Handy–Bessis bounds for the potential 0.5x⁴ + 0.8x on 0 < x < 2

A particle is held in 0 < x < 2 by hard walls, where ψ = 0. It has H = p² + V, with V = 0.5x⁴ + 0.8x and ħ = 2m = 1. Bound the lowest level, E₀.

Bounds, including derived ones, are rounded outwards (lower ones down, upper ones up). Widths come from the printed numbers.

The lowest state has no node, so μₜ = ∫xᵗψ dx are the moments of a positive measure. For a test function h, (H − E)h = R with
  R = −h″ + (0.5x⁴ + 0.8x − E)h.
At E = E₀, ∫Rψ dx = −σ₋h(0) − σ₊h(2), where σ₋ = |ψ′| at x = 0 and σ₊ = |ψ′| at x = 2. Taking h = xᵗ gives
  0.5μₜ₊₄ + 0.8μₜ₊₁ − Eμₜ − t(t − 1)μₜ₋₂ + σ₋δₜ₀ + σ₊·2ᵗ = 0
With μ₀ = 1, in terms of E, μ₁, μ₂, μ₃, μ₄ and μ₅,
  σ₊ = 0.5Eμ₁ − 0.4μ₂ − 0.25μ₅
  σ₋ = E − 0.8μ₁ − 0.5Eμ₁ + 0.4μ₂ − 0.5μ₄ + 0.25μ₅
  μ₆ = 4 − 4Eμ₁ + 3.2μ₂ + 2Eμ₂ − 1.6μ₃ + 2μ₅
  μ₇ = 12μ₁ − 8Eμ₁ + 6.4μ₂ + 2Eμ₃ − 1.6μ₄ + 4μ₅

Their Hankel matrix must be positive, also when weighted by 2x − x². For instance,
  μ₄μ₆ − μ₅² = 4μ₄ − 4Eμ₁μ₄ + 3.2μ₂μ₄ + 2Eμ₂μ₄ − 1.6μ₃μ₄ + 2μ₄μ₅ − μ₅² ≥ 0
Where that fails, some h has R > 0 and is not negative at a wall, which the integral above forbids at E₀. At E = 2.4,
  h = −x² + 2x + 0.1
  h″ = −2
  R = −0.5x⁶ + x⁵ + 0.05x⁴ − 0.8x³ + 4x² − 4.72x + 1.76
R is positive for 0 < x < 2, with minimum 0.25 at x ≈ 0.642. As h > 0 too, the local energy E + R/h exceeds E, and E₀ > 2.4 (Barta).
At E = 3.96,
  h = −x⁶ + 4x⁵ − x⁴ − 10.1x³ − 0.73x² + 17.86x + 0.002
  h″ = −30x⁴ + 80x³ − 12x² − 60.6x − 1.46
  R = −0.5x¹⁰ + 2x⁹ − 0.5x⁸ − 5.85x⁷ + 6.795x⁶ − 7.71x⁵ + 25.881x⁴ − 40.588x³ + 29.1788x² − 10.124x + 1.45208
R is positive for 0 < x < 2, with minimum 0.0059 at x ≈ 0.811. Also h > 0, so E₀ > 3.96.
At E = 5,
  h = −x⁴ + 3x³ − 0.4x² − 3.2x + 0.1
  h″ = −12x² + 18x − 0.8
  R = −0.5x⁸ + 1.5x⁷ − 0.2x⁶ − 2.4x⁵ + 7.45x⁴ − 15.32x³ + 11.44x² − 1.92x + 0.3
R is positive for 0 < x < 2, with minimum 0.10 at x ≈ 1.20. Here h(0) = 0.1 and h(2) = 0.1, and h changes sign at x ≈ 0.0312 and 1.77. Kept only where h < 0, so that hR < 0, the test function is a trial state of energy below E, so E₀ < 5.
At E = 4.05,
  h = x⁶ − 3x⁵ − 6.2x⁴ + 25.2x³ − 3.5x² − 28.2x + 0.01
  h″ = 30x⁴ − 60x³ − 74.4x² + 151.2x − 7
  R = 0.5x¹⁰ − 1.5x⁹ − 3.1x⁸ + 13.4x⁷ − 8.2x⁶ − 6.91x⁵ + 15.275x⁴ − 44.86x³ + 66.015x² − 36.982x + 6.9595
R is positive for 0 < x < 2, with minimum 0.060 at x ≈ 0.479. Here h(0) = 0.01 and h(2) = 0.01, and h changes sign at x ≈ 3.55×10⁻⁴ and just inside the wall, so E₀ < 4.05.
The table has the best bounds found as more moments are used, each with an exactly checked h. Diagonalization guides the search for E. The interval's width is relative to the first excitation energy, E₁ − E₀ ≈ 8.08.

moments up to | matrix size | E₀ | width | seconds
x⁴ | 3 | ≥ −0.1 | — | 0.03
x⁶ | 4 | ≥ 2.8 | — | 0.03
x⁸ | 5 | [3.2, 4.6] | 0.17 | 0.04
x¹⁰ | 6 | [3.972, 4.032] | 0.0074 | 0.06
x¹² | 7 | [3.9879, 3.9922] | 5.3×10⁻⁴ | 0.07
x¹⁴ | 8 | [3.99046, 3.99105] | 7.3×10⁻⁵ | 0.08
x¹⁶ | 9 | [3.990724, 3.990742] | 2.2×10⁻⁶ | 0.1
x²⁰ | 11 | [3.99073423, 3.99073426] | 3.7×10⁻⁹ | 0.2

With moments up to x¹⁰: without the matrix weighted by 2x − x², only E₀ ≥ 0.4 is found.

E₀ is concave in the coefficient of x⁴ in V, with slope ⟨x⁴⟩. The same method gives E₀ ≥ 3.7203487 at 0.3 and E₀ ≥ 4.2355765 at 0.7. The chords to E₀ ≤ 3.99073426 at 0.5 put ⟨x⁴⟩ in [1.22, 1.36], and diagonalization gives 1.28.

Let E* be the lowest level for V = 0.5x⁴ + 0.4x. With test functions h,
  R = −h″ + (0.5x⁴ + 0.4x − E)h
  0.5μₜ₊₄ + 0.4μₜ₊₁ − Eμₜ − t(t − 1)μₜ₋₂ + σ₋δₜ₀ + σ₊·2ᵗ = 0
  σ₊ = 0.5Eμ₁ − 0.2μ₂ − 0.25μ₅
  σ₋ = E − 0.4μ₁ − 0.5Eμ₁ + 0.2μ₂ − 0.5μ₄ + 0.25μ₅
  μ₆ = 4 − 4Eμ₁ + 1.6μ₂ + 2Eμ₂ − 0.8μ₃ + 2μ₅
At E = 3.61,
  h = −x⁶ + 4.3x⁵ − 2.1x⁴ − 9.25x³ − 0.54x² + 18.08x + 0.004
  h″ = −30x⁴ + 86x³ − 25.2x² − 55.5x − 1.08
  R = −0.5x¹⁰ + 2.15x⁹ − 1.05x⁸ − 5.025x⁷ + 5.06x⁶ − 7.323x⁵ + 33.883x⁴ − 52.8235x³ + 34.3814x² − 9.7672x + 1.06556
R is positive for 0 < x < 2, with minimum 0.012 at x ≈ 0.866. Also h > 0, so E* > 3.61.
At E = 4.3,
  h = −x⁴ + 3x³ − 0.3x² − 3.4x + 0.03
  h″ = −12x² + 18x − 0.6
  R = −0.5x⁸ + 1.5x⁷ − 0.15x⁶ − 2.1x⁵ + 5.515x⁴ − 13.02x³ + 11.93x² − 3.368x + 0.471
R is positive for 0 < x < 2, with minimum 0.097 at x ≈ 1.19. Here h(0) = 0.03 and h(2) = 0.03, and h changes sign at x ≈ 0.00882 and 1.86, so E* < 4.3.
Moments up to x²⁰ put E* in [3.62975561, 3.62975564], and E* − E₀ in [−0.36097865, −0.36097859].